Lowest level of a polyomino of 13 squares with repulsive walls

· · A · ·
B C D · ·
E F G H I
J K L M ·

In the union of these 13 unit squares, a particle has the energy ∫|∇ψ|² + ∮αψ², so that ∂ψ/∂n + αψ = 0 on the boundary. Here α = 5 on every wall. Bound the lowest eigenvalue λ, in the continuum. How does λ respond to a change of one wall?

Bounds are rounded outwards (lower ones down, upper ones up). Gaps come from the printed bounds.

A constant ψ gives λ ≤ (5×18)/13 = 90/13. Along a straight run of squares, the energy per unit probability is at least the lowest level of an interval with the same length and end coefficients.

direction | runs | length | α at the ends | level ≥
along x | A | 1 | 5, 5 | 5.218
along x | BCD | 3 | 5, 5 | 0.856
along x | EFGHI | 5 | 5, 5 | 0.338
along x | JKLM | 4 | 5, 5 | 0.510
along y | ADGL | 4 | 5, 5 | 0.510
along y | BEJ, CFK | 3 | 5, 5 | 0.856
along y | HM | 2 | 5, 5 | 1.726
along y | I | 1 | 5, 5 | 5.218

No square's two runs are cheaper than G's, so slicing gives λ ≥ 0.848.

From above, try a piecewise bilinear ψ with these corner values:

 ·  ·  0  0  ·  ·
 1  3  3  1  ·  ·
 3 16 18  5  1  0
 3 16 19 12  2  0
 1  3  4  3  1  ·

Summed over A to M, ∫|∇ψ|² = (34 + 796 + 1186 + 1000 + 1014 + 40 + 732 + 426 + 16 + 796 + 1204 + 996 + 430)/6 = 1445 and ∫ψ² = (52 + 1558 + 4192 + 2110 + 3756 + 10732 + 6918 + 1104 + 28 + 1558 + 4570 + 3738 + 928)/36 = 3437/3. The integral of ψ² is 277/3 where α = 5. So λ ≤ 5720/3437 ≤ 1.665.

Hersch's method gives each shared edge its own number p, and adds p∫ψ² over that edge to the energy on one side and −p∫ψ² on the other, which changes nothing in total. Each square then separates into intervals with these Robin coefficients at their ends (α at walls), and λ is at least the lowest square's level. The table gives each interval's two coefficients and its ground state, with rounded constants and coordinates measured within the square, and adds up the exact levels, each rounded down.

square | x ends: ground state | y ends: ground state | level ≥
A | (5, 5): sin(2.28x + 0.43) | (−1.97, 5): sinh(1.93(1−y) + 0.41) | 5.218 − 3.741 = 1.477
B | (5, −0.57): sin(0.788x + 0.16) | (−0.46, 5): sin(0.927(1−y) + 0.18) | 0.621 + 0.858 = 1.479
C | (0.57, 0.1): cos(0.768x − 0.64) | (−0.44, 5): sin(0.949(1−y) + 0.19) | 0.589 + 0.900 = 1.489
D | (−0.1, 5): sin(1.25(1−x) + 0.24) | (−0.7, 1.97): sinh(0.277(1−y) + 0.14) | 1.553 − 0.077 = 1.476
E | (5, −0.57): sin(0.788x + 0.16) | (0.46, 0.46): cos(0.924y − 0.46) | 0.621 + 0.853 = 1.474
F | (0.57, 0.17): cos(0.816x − 0.61) | (0.44, 0.44): cos(0.905y − 0.45) | 0.665 + 0.819 = 1.484
G | (−0.17, 1.02): cos(0.723x + 0.23) | (0.36, 0.7): cos(0.976y − 0.35) | 0.522 + 0.952 = 1.474
H | (−1.02, 1.97): sinh(0.902(1−x) + 0.49) | (0.38, 5): sin(1.52(1−y) + 0.30) | −0.815 + 2.311 = 1.496
I | (−1.97, 5): sinh(1.93(1−x) + 0.41) | (5, 5): sin(2.28y + 0.43) | −3.741 + 5.218 = 1.477
J | (5, −0.57): sin(0.788x + 0.16) | (5, −0.46): sin(0.927y + 0.18) | 0.621 + 0.858 = 1.479
K | (0.57, 0.09): cos(0.761x − 0.64) | (5, −0.44): sin(0.949y + 0.19) | 0.578 + 0.900 = 1.478
L | (−0.09, 0.64): cos(0.644x + 0.14) | (5, −0.36): sin(1.03y + 0.20) | 0.414 + 1.064 = 1.478
M | (−0.64, 5): sin(0.681(1−x) + 0.14) | (5, −0.38): sin(1.01y + 0.20) | 0.463 + 1.023 = 1.486

Hence λ ≥ 1.474, set by E and G. Subdividing tightens this. Each row below uses the optimal p on its grid for the lower bound, and Rayleigh–Ritz with piecewise biquadratic functions for the upper one. Graded parts grow as 1:3:5:… from both ends.

parts per side | numbers p | functions | lower | upper | gap/upper | time
1 | 17 | 71 | 1.481 | 1.506 | 1.7% | 10 ms
2 equal | 86 | 245 | 1.4921 | 1.5019 | 0.65% | 30 ms
4 graded | 380 | 905 | 1.4984 | 1.5011 | 0.18% | 50 ms
8 graded | 1592 | 3473 | 1.50025 | 1.50097 | 0.048% | 0.1 s
16 graded | 6512 | 13601 | 1.50077 | 1.50096 | 0.013% | 0.6 s

With a single wall changed, the same two methods give these enclosures of λ, for seven of the ten walls.

wall | α | lower | upper
left of BEJ | 5 → 0 | 1.037 | 1.038
top of BC | 5 → 0 | 1.167 | 1.169
left of A | 5 → 0 | 1.480 | 1.482
top of A | 5 → 0 | 1.499 | 1.500
right of AD | 5 → 0 | 1.301 | 1.303
bottom of I | 5 → 0 | 1.491 | 1.493
top of HI | 5 → 0 | 1.349 | 1.351